Hydrogen in a spherical cavity with a screening cloud: Temple and Lehmann bounds

In atomic units, H = −½∇² − 1/r + 0.375 − 0.0078125r² acts in the 3D continuum region r < 4, with ψ = 0 at r = 4. The terms after the first two are the potential of a uniform cloud of charge −1 that fills the ball. Enclose E, the second level with ℓ = 1. Levels are counted within that sector.

Bounds, including intermediate ones, are rounded outwards (lower ones down, upper ones up). Gaps and percentages come from the printed numbers.

If E < ρ ≤ E₃, the third level, then (H − E)(H − ρ) ≥ 0. That gives Temple's E ≥ ⟨H⟩ − variance/(ρ − ⟨H⟩) whenever ⟨H⟩ < ρ. The terms 0.375 − 0.0078125r² are at least 0.25. Removing the wall at r = 4 lowers every level, to the Coulomb level n = 1 + 3 = 4, so E₃ ≥ −1²/(2·4²) + 0.25 ≥ 0.2187. A share 0.18 of the kinetic energy holds −1/r above its level n = 2, −0.125/0.18. The other 0.82 sees the empty cavity, whose third level exceeds 3.715, so E₃ ≥ 0.82·3.715 − 0.125/0.18 + 0.25 ≥ 2.601. The tangent 1/r ≤ (5/8)/r² + 2/5 turns the empty cavity's Bessel order 3/2 into 1. That function's third positive zero exceeds 10.173, so E₃ ≥ 10.173²/32 − 2/5 + 0.25 ≥ 3.084. Rounding down, take ρ = 3.

Put r = 4x and write the radial function as r f(x). On 0 < x < 1,
  Hf = [−x f″ − 4f′ − (8 − 12x + 4x³)f]/(32x).
The measure is x⁴ dx, and f needs f(1) = 0. The first three basis functions are
  f₁ = 1 − x,  Hf₁ = −(1/8)/x + 5/8 − (3/8)x − (1/8)x² + (1/8)x³
  f₂ = x − x²,  Hf₂ = −(1/8)/x + 1/16 + (5/8)x − (3/8)x² − (1/8)x³ + (1/8)x⁴
  f₃ = x² − x³,  Hf₃ = −5/16 + (5/16)x + (5/8)x² − (3/8)x³ − (1/8)x⁴ + (1/8)x⁵
i, j | ⟨fᵢ, fⱼ⟩ | ⟨fᵢ, Hfⱼ⟩ | ⟨Hfᵢ, Hfⱼ⟩
1, 1 | 1/105 | 13/2520 | 379/88704
1, 2 | 1/168 | 37/10080 | 15319/3548160
2, 2 | 1/252 | 67/22176 | 13051/2562560
1, 3 | 1/252 | 151/55440 | 98011/23063040
2, 3 | 1/360 | 1093/443520 | 250039/46126080
3, 3 | 1/495 | 6197/2882880 | 23479/3843840

The 2×2 secular equation 2640ε² − 6200ε + 2361 = 0 has roots 0.47817 and 1.8704 (rounded up), so E ≤ 1.8704. Lehmann's vector, which maximizes the Temple bound, is near
  f = 2f₁ − f₂ = 2 − 3x + x²,
  Hf = −(1/8)/x + 19/16 − (11/8)x + (1/8)x² + (3/8)x³ − (1/8)x⁴,
with ⟨H⟩ = 995/2024 ≈ 0.4916 and variance 0.02751. Subtracting 0.02751/2.508 ≈ 0.0110 gives E ≥ 0.4806.
The 3×3 secular equation ε³ − 6.31884ε² + 9.58670ε − 3.24597 ≈ 0 has roots 0.47755, 1.6043 and 4.2371 (rounded up), so E ≤ 1.6043. Lehmann's vector is near
  f = 20f₁ − 53f₂ + 30f₃ = 20 − 73x + 83x² − 30x³,
  Hf = (33/8)/x − 3/16 − (125/4)x + (289/8)x² − (17/8)x³ − (83/8)x⁴ + (15/4)x⁵,
with ⟨H⟩ = 19437/12116 ≈ 1.6042 and variance 0.05738. Subtracting 0.05738/1.396 ≈ 0.0411 gives E ≥ 1.5631.

More polynomials close the gap, which is given relative to Δ = E₃ − E ≈ 1.77:
functions | Ritz upper | Temple with Ritz's vector | Lehmann lower | gap/Δ | seconds
2 | 1.9 | −0.1 | 0.4 | 0.85 | 0.003
3 | 1.605 | 1.563 | 1.563 | 0.024 | 0.004
4 | 1.597 | 1.545 | 1.578 | 0.011 | 0.004
5 | 1.59324 | 1.59294 | 1.59303 | 1.2e-4 | 0.006
7 | 1.59320707 | 1.59320659 | 1.59320674 | 1.9e-7 | 0.009
9 | 1.59320704463 | 1.59320704416 | 1.59320704438 | 1.4e-10 | 0.01

The lower bound that each floor gives, with three functions (the last is min Hψ/ψ for a polynomial with two nodes):
floor | ρ | Lehmann
free atom | 0.2187 | no bound
shared kinetic energy | 2.601 | 1.5467
inverse-square tangent | 3.084 | 1.5654
local energy | 3.36 | 1.5715
At ρ = 3, raising the lower bound from 1.563 to 1.59320704438 closes 72% of the 3-function gap.

Local-energy bounds on the same level with ∂ψ/∂r = −σψ at r = 4:
σ | lower | upper
0 | 0.8802 | 0.8803
0.2 | 0.9344 | 0.9345
2 | 1.2745 | 1.2746
∞ (ψ = 0) | 1.5932 | 1.5933